Frustrating spins 1 on a polyhedron of 2 triangles, 4 quadrilaterals and 1 hexagon

All 9 sites have spin s = 1. H = Σ J Sᵢ·Sⱼ over 14 bonds:
J = 1 on 1–2, 1–8, 2–3, 2–9, 3–4, 4–5, 4–9, 5–6, 6–7, 6–9, 7–8, 8–9
J = x on 1–7, 3–5
As x rises from 0, bound the first point x* at which the ground state's total spin changes.

Bounds are rounded outwards (lower ones down, upper ones up), and the intercepts and slopes of the states' lines are rounded up. Percentages come from the printed bounds.

Write H = A + xB. For x ≤ 0, Lieb–Mattis applies to the sublattices {1,3,5,7,9} and {2,4,6,8}, of spins 5×1 = 5 and 4×1 = 4, so S = 1. Let E be the lowest energy with S = 1, and F that of the other 9 sectors. Certified diagonalization (0.5 s) gives, at x = 0:
S | multiplets | energy ≥ | slope ⟨B⟩ ≤
0 | 232 | −13.845 | −0.286
1 | 603 | −15.423 | 1.800
2 | 750 | −14.183 | 1.825
3 | 672 | −12.338 | 1.860
4 | 468 | −9.900 | 1.897
The 5 sectors left out have energy ≥ −6.878.

Split B into solvable pieces:
  S₁·S₇ ≥ −1×(1 + 1) = −2; likewise S₃·S₅
So B ≥ −2×2 = −4. By Weyl, F ≥ −14.183 − 4x while E's state at x = 0 gives E ≤ −15.422 + 1.8x, so x* ≥ 1.239/5.8 ≥ 0.213.

E and F are concave, so they lie above their chords and below their states' lines ⟨A⟩ + x⟨B⟩. The spin holds while one of E's lines is under F's chords, and has changed once one of F's lines is under E's chords. A coarse scan first finds the spin changed at x = 1, so start there.
x = 1: E ≥ −13.782 with line −15.013 + 1.233x, and F ≥ −14.308 (S = 0) with line −13.595 − 0.711x.
  −15.422 + 1.8x minus F's chord is −1.239 at 0 and 0.686 at 1, so x* ≥ 1×1.239/1.925 ≥ 0.64.
  −13.595 − 0.711x minus E's chord is 1.828 at 0 and −0.524 at 1, so x* ≤ 1×1.828/2.352 ≤ 0.78.
x = 0.7: E ≥ −14.224 with line −15.333 + 1.586x, and F ≥ −14.123 (S = 0) with line −13.747 − 0.534x.
  [0, 0.7] is safe: at worst, at 0.7, −14.222 < −14.123.
  −15.333 + 1.586x minus F's chord is −0.0998 at 0.7 and 0.561 at 1, so x* ≥ 0.7 + 0.3×0.0998/0.6608 ≥ 0.7453.
  −13.747 − 0.534x minus E's chord is 0.1032 at 0.7 and −0.499 at 1, so x* ≤ 0.7 + 0.3×0.1032/0.6022 ≤ 0.7515.
x = 0.755: E ≥ −14.1376 with line −15.3116 + 1.5552x, and F ≥ −14.1525 (S = 0) with line −13.7272 − 0.5632x.
  −15.3116 + 1.5552x minus F's chord is −0.09996 at 0.7 and 0.015076 at 0.755, so x* ≥ 0.7 + 0.055×0.09996/0.115036 ≥ 0.7477.
  −13.7272 − 0.5632x minus E's chord is 0.10256 at 0.7 and −0.014816 at 0.755, so x* ≤ 0.7 + 0.055×0.10256/0.117376 ≤ 0.7481.

So 0.7477 ≤ x* ≤ 0.7481. The width is 0.053% of the lower end, and Weyl's bound reached 28% of that end. To first order in x, S = 0 would cross at (−13.845 + 15.423)/(1.8 + 0.286) ≈ 0.756. Classical spins start to cant near 0.667. Further diagonalization finds a ground state with S = 0 at x = 0.75 and 1; S = 1 at x = 1.5, 2 and 3; S = 2 at x = 5; S = 3 at x = 10.